Anticommutation bounds for the XY model on an elongated square pyramid

With Pauli matrices X, Y, Z on 9 sites, H is the sum of
4XᵢXⱼ + YᵢYⱼ on i–j = 1–2, 1–4, 1–5, 1–9, 2–3, 2–6, 2–9, 3–4, 3–7, 3–9, 4–8, 4–9, 5–6, 5–8, 6–7, 7–8
Bound its lowest eigenvalue E₀.

Bounds, including those on the stars' eigenvalues, are rounded outwards (lower ones down, upper ones up). Percentages come from the printed bounds.

The 32 terms alone give E₀ ≥ −16×4 − 16×1 = −80. If strings P anticommute in pairs, (Σ cP)² = Σ c². Split H into such groups, and add up their minima:
  4X₁X₂ + Y₂Y₆ ≥ −√17
  Y₁Y₂ + 4X₂X₃ ≥ −√17
  4X₁X₄ + Y₁Y₉ ≥ −√17
  Y₁Y₄ + 4X₃X₄ ≥ −√17
  4X₁X₅ + Y₅Y₈ ≥ −√17
  Y₁Y₅ + 4X₁X₉ ≥ −√17
  Y₂Y₃ + 4X₃X₇ ≥ −√17
  4X₂X₆ + Y₅Y₆ ≥ −√17
  4X₂X₉ + Y₄Y₉ ≥ −√17
  Y₂Y₉ + 4X₃X₉ ≥ −√17
  Y₃Y₄ + 4X₄X₈ ≥ −√17
  Y₃Y₇ + 4X₇X₈ ≥ −√17
  Y₃Y₉ + 4X₄X₉ ≥ −√17
  Y₄Y₈ + 4X₅X₈ ≥ −√17
  4X₅X₆ + Y₆Y₇ ≥ −√17
  4X₆X₇ + Y₇Y₈ ≥ −√17
So E₀ ≥ −16×√17 ≥ −65.970.

Or split H into stars, each with half of each of one site's bonds. Their lowest eigenvalues are at least −8.085 for {1,2,3,4,9} and −6.106 for {5,6,7,8}, so E₀ ≥ −64.849.

From above, take a stabilizer state with X₁X₂ = X₁X₄ = X₁X₅ = X₁X₉ = X₂X₃ = X₂X₆ = X₃X₇ = X₄X₈ = −1. Then X₃X₄ = X₁X₂·X₁X₄·X₂X₃ = −1, X₃X₉ = X₁X₂·X₁X₉·X₂X₃ = −1, X₅X₆ = X₁X₂·X₁X₅·X₂X₆ = −1, X₅X₈ = X₁X₄·X₁X₅·X₄X₈ = −1, X₆X₇ = X₂X₃·X₂X₆·X₃X₇ = −1, X₇X₈ = X₁X₂·X₁X₄·X₂X₃·X₃X₇·X₄X₈ = −1, X₂X₉ = X₁X₂·X₁X₉ = +1 (frustrated) and X₄X₉ = X₁X₄·X₁X₉ = +1 (frustrated). The other 16 terms average 0, as each anticommutes with one of these (Y₁Y₂ with X₁X₄, Y₁Y₄ with X₁X₂, Y₁Y₅ with X₁X₂, Y₁Y₉ with X₁X₂, Y₂Y₃ with X₁X₂, Y₂Y₆ with X₁X₂, Y₂Y₉ with X₁X₂, Y₃Y₄ with X₁X₄, …). So E₀ ≤ −14×4 + 2×4 = −48.

Diagonalization certifies −48.54731 ≤ E₀ ≤ −48.54730. Relative to that upper bound, the groups are 36% off, the stars 34% and the stabilizer state 1.1%. A moment bound minimizes ⟨H⟩ requiring only ⟨O†O⟩ ≥ 0, for O in the span of 1 and:
  the 27 single Paulis (27 moments after symmetry): E₀ ≥ −62.079, 28% off
  the 32 terms, knowing only which anticommute (Lovász): E₀ ≥ −65.970, 36% off
  the terms, with their true products (70 moments): E₀ ≥ −49.617, 2.2% off
  + all strings on a site or bond (252 moments, 0.2 s): E₀ ≥ −48.785, 0.49% off
  + products of touching terms (479 moments, 1 s): E₀ ≥ −48.5522, 0.010% off
  + products of any two terms (1104 moments, 43 s): E₀ ≥ −48.5474, <0.001% off

Uncertified means of each type of term:
term | Lovász | last relaxation | a ground state
XX | −0.970 | −0.742 | −0.742
YY | −0.243 | −0.068 | −0.068